Three-index inequalities that P, Q and G leave violated

Example 1: nitrosamine with its N1–H5 bond stretched to 1.15 Å, in STO-3G

Nitrosamine (H₂N₂O, SMILES NN=O, with its heavy atoms numbered from the left), with its N1–H5 bond stretched from 1.01 to 1.15 Å. Its nuclei are fixed at these points, in Å:
N1 0.142 −1.007 0
N2 −0.483 0.14 0
O 0.215 1.138 0
H4 1.163 −1.073 0
H5 −0.495 −1.964 0
We keep 18 electrons in 14 localized RHF/STO-3G orbitals, and freeze 6 core electrons. Filled in Hartree–Fock: 1 = pz(N1), 2 = σ(N1–N2), 3 = σ(N1–H4), 4 = σ(N1–H5), 5 = sp(N2), 6 = σ(N2–O), 7 = πz(N2–O), 8 = s(O), 9 = p(O). Empty: 10 = σ*(N1–N2), 11 = σ*(N1–H4), 12 = σ*(N1–H5), 13 = σ*(N2–O), 14 = πz*(N2–O).

H is the Hamiltonian in these orbitals, defined by its integrals rounded to doubles, and E₀ is its lowest singlet energy, in this finite basis and not the continuum. Energies are in millihartree, measured from the Hartree–Fock energy, rounded to −182.36086 hartree. Hartree–Fock means the solution that our iterations reach, which need not be the lowest. Bounds are proved, rounding errors included, and other numbers are only computed. The bounds are rounded outwards, and the windows between them come from the printed numbers. A solve can stop short of its optimum, usually by under 0.1 millihartree, so two solves of the same program can differ slightly.

A lower bound L comes from a semidefinite program that writes H − L as a sum of squares, plus terms that vanish at this electron number and spin. The P, Q and G conditions supply the squares O†O in which O is a sum of terms a_p a_q (P), of terms a†_p a†_q (Q), or of terms a†_p a_q and a constant (G). The T2′ condition supplies (C + u)†(C + u) + (C + v)(C + v)†, whose three-body parts cancel. Here C is a sum of cubic terms a†_p a_q a_r, and u and v are sums of single annihilators. The T1 condition supplies C†C + CC† with C a sum of terms a_p a_q a_r. For a singlet, T1 and T2′ each split by the spin of C, into a doublet and a quartet part. The quartet part of T2′ has no u or v, so it is plain T2. The dual program minimizes the energy over one- and two-electron density matrices that give the vanishing terms a zero mean and no allowed square a negative one. No real state need have these relaxed density matrices. A square's mean is a quadratic form in its coefficients, so each condition says that this form's matrix has no negative eigenvalue. To write it, we normal-order the terms with respect to Hartree–Fock, and count distinct products of spin-orbital operators as orthonormal.

An upper bound comes from a trial state, for which we try two or more choices of orbitals and starting point, suggested by a rough solve with the whole T2′ doublet, and keep the most promising. Apart from the bound, we compute the state's second-order perturbation correction, from a random sample of its terms if there are too many to sum.

A selected-CI trial state of about 500,000 determinants in localized orbitals gives E₀ ≤ −205.6, and second-order perturbation theory would lower its energy by less than 0.01. P, Q and G give E₀ ≥ −256.9, so the window between the bounds is 51.3 wide.

We show by hand that no state has the relaxed density matrices of P, Q and G. Any C that is cubic in creators and annihilators has {C†, C} = C†C + CC† ≥ 0, and this anticommutator is at most a two-electron operator. To find short C that violate it, we take the terms that weigh most in the lowest eigenvectors of the T1 and T2 matrices, up to 900 for each spin and symmetry, and run a beam search over sums of up to four of them. Here are a few, picked for both violation and variety, with their coefficients rounded to integers. Spin orbitals are written as an orbital's number and a spin, n is a†a, and means are in thousandths. Everything is real, so ⟨{B†, A}⟩ = ⟨{A†, B}⟩.

Inequality 1 is of type T2, on 4 = σ(N1–H5), 12 = σ*(N1–H5) and 14 = πz*(N2–O).
Let C = a†14↓ a12↑ a4↑.
{C†, C} = n14↓ + n4↑ n12↑ − n4↑ n14↓ − n12↑ n14↓
operator | trial state | relaxed
n14↓ | 68.6 | 96.5
n4↑ n12↑ | 3.4 | 7.8
n4↑ n14↓ | 66.8 | 87.9
n12↑ n14↓ | 2.4 | 19.6
At the relaxed density matrices:
⟨{C†, C}⟩ = 96.5 + 7.8 − 87.9 − 19.6 = −3.2
That is negative, where the trial state gives 2.8. Imposing T2′ on this triple of orbitals, with every choice of spins and any u and v, raises the lower bound by 0.05.

Inequality 2 is of type T2, on 4 = σ(N1–H5), 12 = σ*(N1–H5) and 14 = πz*(N2–O).
Let C = a†14↓ a4↓ a12↑.
{C†, C} = n14↓ + n4↓ n12↑ − n12↑ n14↓ − n4↓ n14↓
operator | trial state | relaxed
n14↓ | 68.6 | 96.5
n4↓ n12↑ | 4.7 | 8.3
n12↑ n14↓ | 2.4 | 19.6
n4↓ n14↓ | 67.0 | 86.7
At the relaxed density matrices:
⟨{C†, C}⟩ = 96.5 + 8.3 − 19.6 − 86.7 = −1.5
That is negative, where the trial state gives 3.9. Imposing T2′ on this triple of orbitals, with every choice of spins and any u and v, raises the lower bound by 0.05.

Inequality 3 is of type T1, on 1 = pz(N1), 4 = σ(N1–H5) and 12 = σ*(N1–H5).
Let A = a12↑ a4↑ a1↓ and B = a4↑ a1↑ a12↓.
{A†, A} = 1 − n4↑ − n12↑ − n1↓ + n4↑ n12↑ + n1↓ n4↑ + n1↓ n12↑
{B†, B} = 1 − n1↑ − n4↑ − n12↓ + n1↑ n4↑ + n1↑ n12↓ + n4↑ n12↓
{A†, B} = −a†12↑ a†1↓ a12↓ a1↑
operator | trial state | relaxed
n4↑ | 984.2 | 980.4
n12↑ | 17.7 | 27.1
n1↓ | 982.4 | 967.7
n4↑ n12↑ | 3.4 | 7.8
n1↓ n4↑ | 967.7 | 954.4
n1↓ n12↑ | 16.1 | 12.8
a†12↑ a†1↓ a12↓ a1↑ | −0.2 | −2.7
n1↑ | 982.4 | 967.7
n12↓ | 17.7 | 27.1
n1↑ n4↑ | 967.0 | 954.4
n1↑ n12↓ | 16.1 | 12.8
n4↑ n12↓ | 4.7 | 8.3
At the relaxed density matrices:
⟨{A†, A}⟩ = 1000 − 980.4 − 27.1 − 967.7 + 7.8 + 954.4 + 12.8 = −0.2
⟨{B†, B}⟩ = 1000 − 967.7 − 980.4 − 27.1 + 954.4 + 12.8 + 8.3 = 0.3
⟨{A†, B}⟩ = 2.7
Take C = A − B. Then ⟨{C†, C}⟩ = −0.2 + 0.3 − 2·2.7 = −5.3.
That is negative, where the trial state gives 6.0. Imposing T1 on these triples of orbitals, with every choice of spins, raises the lower bound by 0.04.

Inequality 4 is of type T1, on 1 = pz(N1), 10 = σ*(N1–N2), 11 = σ*(N1–H4) and 14 = πz*(N2–O).
Let A = a14↑ a10↑ a1↑ and B = a14↑ a11↑ a1↑.
{A†, A} = 1 − n1↑ − n10↑ − n14↑ + n1↑ n10↑ + n1↑ n14↑ + n10↑ n14↑
{B†, B} = 1 − n1↑ − n11↑ − n14↑ + n1↑ n11↑ + n1↑ n14↑ + n11↑ n14↑
{A†, B} = −a†10↑ a11↑ + n1↑ a†10↑ a11↑ + n14↑ a†10↑ a11↑
operator | trial state | relaxed
n1↑ | 982.38 | 967.71
n10↑ | 18.72 | 23.43
n14↑ | 68.60 | 96.45
n1↑ n10↑ | 15.51 | 15.33
n1↑ n14↑ | 53.12 | 65.50
n10↑ n14↑ | 3.90 | 6.84
a†10↑ a11↑ | 3.13 | 2.59
n1↑ a†10↑ a11↑ | 2.26 | 0.33
n14↑ a†10↑ a11↑ | 0.65 | 1.05
n11↑ | 12.64 | 19.31
n1↑ n11↑ | 11.41 | 10.27
n11↑ n14↑ | 1.30 | 9.43
At the relaxed density matrices:
⟨{A†, A}⟩ = 1000 − 967.71 − 23.43 − 96.45 + 15.33 + 65.50 + 6.84 = 0.08
⟨{B†, B}⟩ = 1000 − 967.71 − 19.31 − 96.45 + 10.27 + 65.50 + 9.43 = 1.73
⟨{A†, B}⟩ = −2.59 + 0.33 + 1.05 = −1.21
Take C = 2A + B. Then ⟨{C†, C}⟩ = 4·0.08 + 1.73 − 4·1.21 = −2.79.
That is negative, where the trial state gives 12.65. Imposing T1 on these triples of orbitals, with every choice of spins, raises the lower bound by less than 0.01.

Inequality 5 is of type T2, on 1 = pz(N1), 3 = σ(N1–H4), 4 = σ(N1–H5), 12 = σ*(N1–H5) and 14 = πz*(N2–O).
Let A = a†14↓ a12↓ a4↑, B = a†14↑ a12↑ a4↑ and D = a†3↑ a4↑ a1↑.
{A†, A} = n14↓ + n4↑ n12↓ − n4↑ n14↓ − n12↓ n14↓
{B†, B} = n14↑ + n4↑ n12↑ − n4↑ n14↑ − n12↑ n14↑
{D†, D} = n3↑ − n1↑ n3↑ + n1↑ n4↑ − n3↑ n4↑
{A†, B} = a†14↑ a†12↓ a14↓ a12↑
{A†, D} = −a†3↑ a†12↓ a14↓ a1↑
{B†, D} = −a†3↑ a†12↑ a14↑ a1↑
operator | trial state | relaxed
n14↓ | 68.60 | 96.45
n4↑ n12↓ | 4.65 | 8.29
n4↑ n14↓ | 66.84 | 87.89
n12↓ n14↓ | 1.53 | 11.76
a†14↑ a†12↓ a14↓ a12↑ | 0.89 | 7.79
a†3↑ a†12↓ a14↓ a1↑ | 0.25 | −1.64
n14↑ | 68.60 | 96.45
n4↑ n12↑ | 3.35 | 7.76
n4↑ n14↑ | 67.01 | 86.75
n12↑ n14↑ | 1.53 | 11.76
a†3↑ a†12↑ a14↑ a1↑ | 0.25 | 0.49
n3↑ | 989.63 | 985.70
n1↑ n3↑ | 972.35 | 958.47
n1↑ n4↑ | 967.04 | 954.39
n3↑ n4↑ | 974.18 | 970.03
At the relaxed density matrices:
⟨{A†, A}⟩ = 96.45 + 8.29 − 87.89 − 11.76 = 5.09
⟨{B†, B}⟩ = 96.45 + 7.76 − 86.75 − 11.76 = 5.70
⟨{D†, D}⟩ = 985.70 − 958.47 + 954.39 − 970.03 = 11.59
⟨{A†, B}⟩ = 7.79
⟨{A†, D}⟩ = 1.64
⟨{B†, D}⟩ = −0.49
Take C = 4A − 4B − D. Then ⟨{C†, C}⟩ = 16·5.09 + 16·5.70 + 11.59 − 32·7.79 − 8·1.64 − 8·0.49 = −82.09.
That is negative, where the trial state gives 114.30. Imposing T2′ on these triples of orbitals, with every choice of spins and any u and v, raises the lower bound by 0.06.

Inequality 6 is of type T2, on 1 = pz(N1), 2 = σ(N1–N2), 4 = σ(N1–H5), 11 = σ*(N1–H4), 12 = σ*(N1–H5) and 14 = πz*(N2–O).
Let A = a†4↓ a12↑ a4↑, B = a†2↓ a12↑ a4↑, D = a†1↓ a14↑ a4↑ and F = a†11↓ a4↑ a2↑.
{A†, A} = n4↓ + n4↑ n12↑ − n4↑ n4↓ − n4↓ n12↑
{B†, B} = n2↓ + n4↑ n12↑ − n2↓ n4↑ − n2↓ n12↑
{D†, D} = n1↓ + n4↑ n14↑ − n1↓ n4↑ − n1↓ n14↑
{F†, F} = n11↓ + n2↑ n4↑ − n2↑ n11↓ − n4↑ n11↓
{A†, B} = a†2↓ a4↓ − n4↑ a†2↓ a4↓ − n12↑ a†2↓ a4↓
{A†, D} = −a†12↑ a†1↓ a4↓ a14↑
{A†, F} = a†12↑ a†11↓ a4↓ a2↑
{B†, D} = −a†12↑ a†1↓ a2↓ a14↑
{B†, F} = a†12↑ a†11↓ a2↓ a2↑
{D†, F} = a†14↑ a†11↓ a1↓ a2↑
operator | trial state | relaxed
n4↓ | 984.23 | 980.40
n4↑ n12↑ | 3.35 | 7.76
n4↑ n4↓ | 980.70 | 978.39
n4↓ n12↑ | 4.65 | 8.29
a†2↓ a4↓ | 2.62 | 2.99
n4↑ a†2↓ a4↓ | 1.20 | 1.59
n12↑ a†2↓ a4↓ | 1.66 | 2.52
a†12↑ a†1↓ a4↓ a14↑ | 2.82 | 7.72
a†12↑ a†11↓ a4↓ a2↑ | 5.91 | 21.04
n2↓ | 988.96 | 984.93
n2↓ n4↑ | 974.08 | 970.03
n2↓ n12↑ | 16.78 | 20.29
a†12↑ a†1↓ a2↓ a14↑ | −0.13 | −0.35
a†12↑ a†11↓ a2↓ a2↑ | 4.34 | 20.89
n1↓ | 982.38 | 967.71
n4↑ n14↑ | 67.01 | 86.75
n1↓ n4↑ | 967.70 | 954.44
n1↓ n14↑ | 60.73 | 79.83
a†14↑ a†11↓ a1↓ a2↑ | 0.98 | 4.22
n11↓ | 12.64 | 19.31
n2↑ n4↑ | 973.49 | 968.91
n2↑ n11↓ | 11.73 | 13.02
n4↑ n11↓ | 11.69 | 12.41
At the relaxed density matrices:
⟨{A†, A}⟩ = 980.40 + 7.76 − 978.39 − 8.29 = 1.48
⟨{B†, B}⟩ = 984.93 + 7.76 − 970.03 − 20.29 = 2.37
⟨{D†, D}⟩ = 967.71 + 86.75 − 954.44 − 79.83 = 20.19
⟨{F†, F}⟩ = 19.31 + 968.91 − 13.02 − 12.41 = 962.79
⟨{A†, B}⟩ = 2.99 − 1.59 − 2.52 = −1.12
⟨{A†, D}⟩ = −7.72
⟨{A†, F}⟩ = 21.04
⟨{B†, D}⟩ = 0.35
⟨{B†, F}⟩ = 20.89
⟨{D†, F}⟩ = 4.22
Take C = 20A + 7B + 7D − F. Then ⟨{C†, C}⟩ = 400·1.48 + 49·2.37 + 49·20.19 + 962.79 − 280·1.12 − 280·7.72 − 40·21.04 + 98·0.35 − 14·20.89 − 14·4.22 = −973.81.
That is negative, where the trial state gives 1797.86. Imposing T2′ on these triples of orbitals, with every choice of spins and any u and v, raises the lower bound by 0.19.

Now we try longer operators. For each condition below we find the lowest eigenvector of its whole matrix at the relaxed density matrices of P, Q and G. We rank its cubic terms by their squared coefficient times their diagonal element's height above that eigenvalue. We take the highest, with every choice of spins on the same orbitals, and impose the condition on those alone, with any u and v for T2′. The eigenvalues are those of that smaller matrix, in thousandths. A negative eigenvalue is a violation, and any above −0.05 is shown as 0.

T1 doublet:
cubic terms | lowest eigenvalue | fifth | E₀ ≥ | gain
14 | −4.3 | 0 | −256.9 | 0.0
45 | −8.8 | 0 | −256.6 | 0.3
145 | −11.9 | −4.7 | −255.0 | 1.9
910 (all) | −12.6 | −10.2 | −240.2 | 16.7

T1 quartet:
cubic terms | lowest eigenvalue | fifth | E₀ ≥ | gain
10 | −0.9 | 0 | −256.9 | 0.0
30 | −3.9 | 0 | −256.4 | 0.5
364 (all) | −5.4 | −3.5 | −253.3 | 3.6

T2 quartet:
cubic terms | lowest eigenvalue | fifth | E₀ ≥ | gain
10 | −6.0 | 0 | −256.6 | 0.3
30 | −8.0 | 0 | −256.1 | 0.8
100 | −11.0 | −3.3 | −254.7 | 2.2
1274 (all) | −12.3 | −10.2 | −233.6 | 23.3

T2′ doublet:
cubic terms | lowest eigenvalue | fifth | E₀ ≥ | gain
12 | −2.0 | 0 | −256.9 | 0.0
46 | −15.4 | 0 | −254.8 | 2.1
156 | −26.0 | −4.9 | −248.5 | 8.4
427 | −31.5 | −11.6 | −235.5 | 21.4
2744 (all) | −33.8 | −26.1 | −207.9 | 49.0

Example 2: acrylonitrile with its C1–C2 bond stretched to 2.80 Å, in the valence orbitals of 6-31G

The definitions and methods carry over from above, with every symbol now referring to this example.

Acrylonitrile (C₃H₃N, SMILES C=CC#N, with its heavy atoms numbered from the left), with its C1–C2 bond stretched from 1.33 to 2.80 Å. Its nuclei are fixed at these points, in Å:
C1 1.04 −2.386 0
C2 −0.78 −0.257 0
C3 −0.368 1.092 0
N −0.044 2.192 0
H5 2.104 −2.218 0
H6 0.708 −3.41 0
H7 −1.852 −0.411 0
We keep 20 electrons in 19 localized RHF/6-31G valence orbitals, freeze 8 core electrons and leave out everything beyond the span of the intrinsic atomic orbitals (built on a minimal ANO-RCC basis). Filled in Hartree–Fock: 1 = σ(C1–C2), 2 = πz(C1–C2), 3 = σ(C1–H5), 4 = σ(C1–H6), 5 = σ(C2–C3), 6 = σ(C2–H7), 7 = σ(C3–N), 8 = πz(C3–N), 9 = π(C3–N), 10 = sp(N). Empty: 11 = σ*(C1–C2), 12 = πz*(C1–C2), 13 = σ*(C1–H5), 14 = σ*(C1–H6), 15 = σ*(C2–C3), 16 = σ*(C2–H7), 17 = σ*(C3–N), 18 = πz*(C3–N), 19 = π*(C3–N).

Energies are in millihartree, measured from the Hartree–Fock energy, rounded to −169.24969 hartree.

A selected-CI trial state of about 1 million determinants in localized orbitals gives E₀ ≤ −465.8, and second-order perturbation theory would lower its energy by 0.98. P, Q and G give E₀ ≥ −563.8, so the window between the bounds is 98.0 wide.

Inequality 1 is of type T2, on 1 = σ(C1–C2) and 2 = πz(C1–C2).
Let C = a†1↓ a2↑ a1↑.
{C†, C} = n1↓ + n1↑ n2↑ − n1↑ n1↓ − n1↓ n2↑
operator | trial state | relaxed
n1↓ | 783.0 | 817.3
n1↑ n2↑ | 481.2 | 508.8
n1↑ n1↓ | 702.4 | 770.3
n1↓ n2↑ | 531.6 | 562.8
At the relaxed density matrices:
⟨{C†, C}⟩ = 817.3 + 508.8 − 770.3 − 562.8 = −7.0
That is negative, where the trial state gives 30.2. Imposing T2′ on this triple of orbitals, with every choice of spins and any u and v, raises the lower bound by 0.07.

Inequality 2 is of type T1, on 2 = πz(C1–C2), 8 = πz(C3–N) and 18 = πz*(C3–N).
Let C = a18↑ a8↑ a2↑.
{C†, C} = 1 − n2↑ − n8↑ − n18↑ + n2↑ n8↑ + n2↑ n18↑ + n8↑ n18↑
operator | trial state | relaxed
n2↑ | 632.3 | 660.3
n8↑ | 948.7 | 931.6
n18↑ | 52.1 | 62.1
n2↑ n8↑ | 591.5 | 601.2
n2↑ n18↑ | 24.6 | 25.8
n8↑ n18↑ | 23.0 | 22.2
At the relaxed density matrices:
⟨{C†, C}⟩ = 1000 − 660.3 − 931.6 − 62.1 + 601.2 + 25.8 + 22.2 = −4.8
That is negative, where the trial state gives 6.0. Imposing T1 on this triple of orbitals, with every choice of spins, raises the lower bound by 0.02.

Inequality 3 is of type T1, on 4 = σ(C1–H6), 11 = σ*(C1–C2) and 14 = σ*(C1–H6).
Let C = a14↑ a11↑ a4↓.
{C†, C} = 1 − n11↑ − n14↑ − n4↓ + n11↑ n14↑ + n4↓ n11↑ + n4↓ n14↑
operator | trial state | relaxed
n11↑ | 216.9 | 224.3
n14↑ | 16.0 | 21.6
n4↓ | 987.5 | 981.7
n11↑ n14↑ | 2.5 | 5.2
n4↓ n11↑ | 213.3 | 214.1
n4↓ n14↑ | 6.6 | 5.5
At the relaxed density matrices:
⟨{C†, C}⟩ = 1000 − 224.3 − 21.6 − 981.7 + 5.2 + 214.1 + 5.5 = −2.8
That is negative, where the trial state gives 2.0. Imposing T1 on this triple of orbitals, with every choice of spins, raises the lower bound by 0.08.

Inequality 4 is of type T2, on 1 = σ(C1–C2), 2 = πz(C1–C2), 11 = σ*(C1–C2) and 12 = πz*(C1–C2).
Let A = a†1↓ a11↑ a1↑ and B = a†2↓ a12↑ a1↑.
{A†, A} = n1↓ + n1↑ n11↑ − n1↑ n1↓ − n1↓ n11↑
{B†, B} = n2↓ + n1↑ n12↑ − n1↑ n2↓ − n2↓ n12↑
{A†, B} = −a†11↑ a†2↓ a1↓ a12↑
operator | trial state | relaxed
n1↓ | 783.03 | 817.31
n1↑ n11↑ | 56.11 | 59.60
n1↑ n1↓ | 702.36 | 770.35
n1↓ n11↑ | 38.38 | 61.04
a†11↑ a†2↓ a1↓ a12↑ | −154.71 | −134.27
n2↓ | 632.29 | 660.28
n1↑ n12↑ | 260.65 | 267.83
n1↑ n2↓ | 531.61 | 562.76
n2↓ n12↑ | 41.46 | 40.70
At the relaxed density matrices:
⟨{A†, A}⟩ = 817.31 + 59.60 − 770.35 − 61.04 = 45.52
⟨{B†, B}⟩ = 660.28 + 267.83 − 562.76 − 40.70 = 324.65
⟨{A†, B}⟩ = 134.27
Take C = 5A − 2B. Then ⟨{C†, C}⟩ = 25·45.52 + 4·324.65 − 20·134.27 = −248.80.
That is negative, where the trial state gives 645.28. Imposing T2′ on these triples of orbitals, with every choice of spins and any u and v, raises the lower bound by 0.08.

Inequality 5 is of type T2, on 1 = σ(C1–C2), 2 = πz(C1–C2), 11 = σ*(C1–C2) and 12 = πz*(C1–C2).
Let A = a†1↓ a12↓ a1↑ and B = a†1↓ a11↓ a2↑.
{A†, A} = n1↓ − n1↑ n1↓ + n1↑ n12↓ − n1↓ n12↓
{B†, B} = n1↓ − n1↓ n2↑ + n2↑ n11↓ − n1↓ n11↓
{A†, B} = a†1↑ a†12↓ a11↓ a2↑
operator | trial state | relaxed
n1↓ | 783.03 | 817.31
n1↑ n1↓ | 702.36 | 770.35
n1↑ n12↓ | 293.60 | 270.22
n1↓ n12↓ | 260.65 | 267.83
a†1↑ a†12↓ a11↓ a2↑ | −154.71 | −134.27
n1↓ n2↑ | 531.61 | 562.76
n2↑ n11↓ | 141.83 | 151.73
n1↓ n11↓ | 56.11 | 59.60
At the relaxed density matrices:
⟨{A†, A}⟩ = 817.31 − 770.35 + 270.22 − 267.83 = 49.35
⟨{B†, B}⟩ = 817.31 − 562.76 + 151.73 − 59.60 = 346.68
⟨{A†, B}⟩ = −134.27
Take C = 5A + 2B. Then ⟨{C†, C}⟩ = 25·49.35 + 4·346.68 − 20·134.27 = −64.93.
That is negative, where the trial state gives 1094.86. Imposing T2′ on these triples of orbitals, with every choice of spins and any u and v, raises the lower bound by 0.07.

Inequality 6 is of type T1, on 2 = πz(C1–C2), 8 = πz(C3–N), 12 = πz*(C1–C2) and 18 = πz*(C3–N).
Let A = a12↑ a2↑ a2↓, B = a12↑ a2↑ a8↓ and D = a18↑ a2↑ a2↓.
{A†, A} = 1 − n2↑ − n12↑ − n2↓ + n2↑ n12↑ + n2↑ n2↓ + n2↓ n12↑
{B†, B} = 1 − n2↑ − n12↑ − n8↓ + n2↑ n12↑ + n2↑ n8↓ + n8↓ n12↑
{D†, D} = 1 − n2↑ − n18↑ − n2↓ + n2↑ n18↑ + n2↑ n2↓ + n2↓ n18↑
{A†, B} = −a†2↓ a8↓ + n2↑ a†2↓ a8↓ + n12↑ a†2↓ a8↓
{A†, D} = −a†12↑ a18↑ + n2↑ a†12↑ a18↑ + n2↓ a†12↑ a18↑
{B†, D} = a†12↑ a†8↓ a2↓ a18↑
operator | trial state | relaxed
n2↑ | 632.3 | 660.3
n12↑ | 368.9 | 325.2
n2↓ | 632.3 | 660.3
n2↑ n12↑ | 65.1 | 53.2
n2↑ n2↓ | 541.5 | 556.8
n2↓ n12↑ | 41.5 | 40.7
a†2↓ a8↓ | 76.6 | 80.3
n2↑ a†2↓ a8↓ | 20.5 | 28.4
n12↑ a†2↓ a8↓ | 61.8 | 60.1
a†12↑ a18↑ | −74.8 | −78.5
n2↑ a†12↑ a18↑ | −18.5 | −17.3
n2↓ a†12↑ a18↑ | −16.5 | −17.6
n8↓ | 948.7 | 931.6
n2↑ n8↓ | 606.3 | 628.3
n8↓ n12↑ | 345.5 | 297.1
a†12↑ a†8↓ a2↓ a18↑ | −51.5 | −62.2
n18↑ | 52.1 | 62.1
n2↑ n18↑ | 24.6 | 25.8
n2↓ n18↑ | 29.8 | 37.8
At the relaxed density matrices:
⟨{A†, A}⟩ = 1000 − 660.3 − 325.2 − 660.3 + 53.2 + 556.8 + 40.7 = 4.9
⟨{B†, B}⟩ = 1000 − 660.3 − 325.2 − 931.6 + 53.2 + 628.3 + 297.1 = 61.5
⟨{D†, D}⟩ = 1000 − 660.3 − 62.1 − 660.3 + 25.8 + 556.8 + 37.8 = 237.7
⟨{A†, B}⟩ = −80.3 + 28.4 + 60.1 = 8.2
⟨{A†, D}⟩ = 78.5 − 17.3 − 17.6 = 43.6
⟨{B†, D}⟩ = −62.2
Take C = 3A − B − D. Then ⟨{C†, C}⟩ = 9·4.9 + 61.5 + 237.7 − 6·8.2 − 6·43.6 − 2·62.2 = −91.9.
That is negative, where the trial state gives 101.6. Imposing T1 on these triples of orbitals, with every choice of spins, raises the lower bound by 0.04.

Inequality 7 is of type T1, on 1 = σ(C1–C2), 2 = πz(C1–C2), 9 = π(C3–N), 11 = σ*(C1–C2) and 12 = πz*(C1–C2).
Let A = a11↑ a1↑ a11↓, B = a2↑ a1↑ a12↓, D = a12↑ a1↑ a2↓ and F = a9↑ a1↑ a1↓.
{A†, A} = 1 − n1↑ − n11↑ − n11↓ + n1↑ n11↑ + n1↑ n11↓ + n11↑ n11↓
{B†, B} = 1 − n1↑ − n2↑ − n12↓ + n1↑ n2↑ + n1↑ n12↓ + n2↑ n12↓
{D†, D} = 1 − n1↑ − n12↑ − n2↓ + n1↑ n12↑ + n1↑ n2↓ + n2↓ n12↑
{F†, F} = 1 − n1↑ − n9↑ − n1↓ + n1↑ n9↑ + n1↑ n1↓ + n1↓ n9↑
{A†, B} = a†11↑ a†11↓ a12↓ a2↑
{A†, D} = a†11↑ a†11↓ a2↓ a12↑
{A†, F} = a†11↑ a†11↓ a1↓ a9↑
{B†, D} = a†2↑ a†12↓ a2↓ a12↑
{B†, F} = a†2↑ a†12↓ a1↓ a9↑
{D†, F} = a†12↑ a†2↓ a1↓ a9↑
operator | trial state | relaxed
n1↑ | 783.03 | 817.31
n11↑ | 216.94 | 224.28
n11↓ | 216.94 | 224.28
n1↑ n11↑ | 56.11 | 59.60
n1↑ n11↓ | 38.38 | 61.04
n11↑ n11↓ | 134.30 | 143.11
a†11↑ a†11↓ a12↓ a2↑ | 0.05 | 8.12
a†11↑ a†11↓ a2↓ a12↑ | 0.05 | 8.12
a†11↑ a†11↓ a1↓ a9↑ | 47.73 | 57.89
n2↑ | 632.29 | 660.28
n12↓ | 368.92 | 325.19
n1↑ n2↑ | 481.24 | 508.77
n1↑ n12↓ | 293.60 | 270.22
n2↑ n12↓ | 41.46 | 40.70
a†2↑ a†12↓ a2↓ a12↑ | −23.68 | −12.46
a†2↑ a†12↓ a1↓ a9↑ | 0.00 | 1.30
n12↑ | 368.92 | 325.19
n2↓ | 632.29 | 660.28
n1↑ n12↑ | 260.65 | 267.83
n1↑ n2↓ | 531.61 | 562.76
n2↓ n12↑ | 41.46 | 40.70
a†12↑ a†2↓ a1↓ a9↑ | −0.09 | 0.66
n9↑ | 957.43 | 941.82
n1↓ | 783.03 | 817.31
n1↑ n9↑ | 747.63 | 778.88
n1↑ n1↓ | 702.36 | 770.35
n1↓ n9↑ | 752.44 | 779.83
At the relaxed density matrices:
⟨{A†, A}⟩ = 1000 − 817.31 − 224.28 − 224.28 + 59.60 + 61.04 + 143.11 = −2.12
⟨{B†, B}⟩ = 1000 − 817.31 − 660.28 − 325.19 + 508.77 + 270.22 + 40.70 = 16.91
⟨{D†, D}⟩ = 1000 − 817.31 − 325.19 − 660.28 + 267.83 + 562.76 + 40.70 = 68.51
⟨{F†, F}⟩ = 1000 − 817.31 − 941.82 − 817.31 + 778.88 + 770.35 + 779.83 = 752.62
⟨{A†, B}⟩ = 8.12
⟨{A†, D}⟩ = 8.12
⟨{A†, F}⟩ = 57.89
⟨{B†, D}⟩ = −12.46
⟨{B†, F}⟩ = 1.30
⟨{D†, F}⟩ = 0.66
Take C = 10A − 4B − 2D − F. Then ⟨{C†, C}⟩ = −100·2.12 + 16·16.91 + 4·68.51 + 752.62 − 80·8.12 − 40·8.12 − 20·57.89 − 16·12.46 + 8·1.30 + 4·0.66 = −1233.30.
That is negative, where the trial state gives 1237.98. Imposing T1 on these triples of orbitals, with every choice of spins, raises the lower bound by 0.07.

Now we try longer operators.

T1 quartet:
cubic terms | lowest eigenvalue | fifth | E₀ ≥ | gain
10 | −8.7 | 0 | −563.5 | 0.3
30 | −11.2 | 0 | −563.1 | 0.7
100 | −13.0 | −1.6 | −562.1 | 1.7
969 (all) | −13.5 | −9.2 | −551.7 | 12.1

T2′ doublet:
cubic terms | lowest eigenvalue | fifth | E₀ ≥ | gain
13 | −18.1 | 0 | −563.5 | 0.3
48 | −39.3 | 0 | −562.8 | 1.0
159 | −58.3 | −10.7 | −560.8 | 3.0
441 | −71.4 | −24.5 | −546.1 | 17.7
1377 | −79.0 | −39.2 | −511.8 | 52.0
6859 (all) | −80.8 | −57.0 | −473.3 | 90.5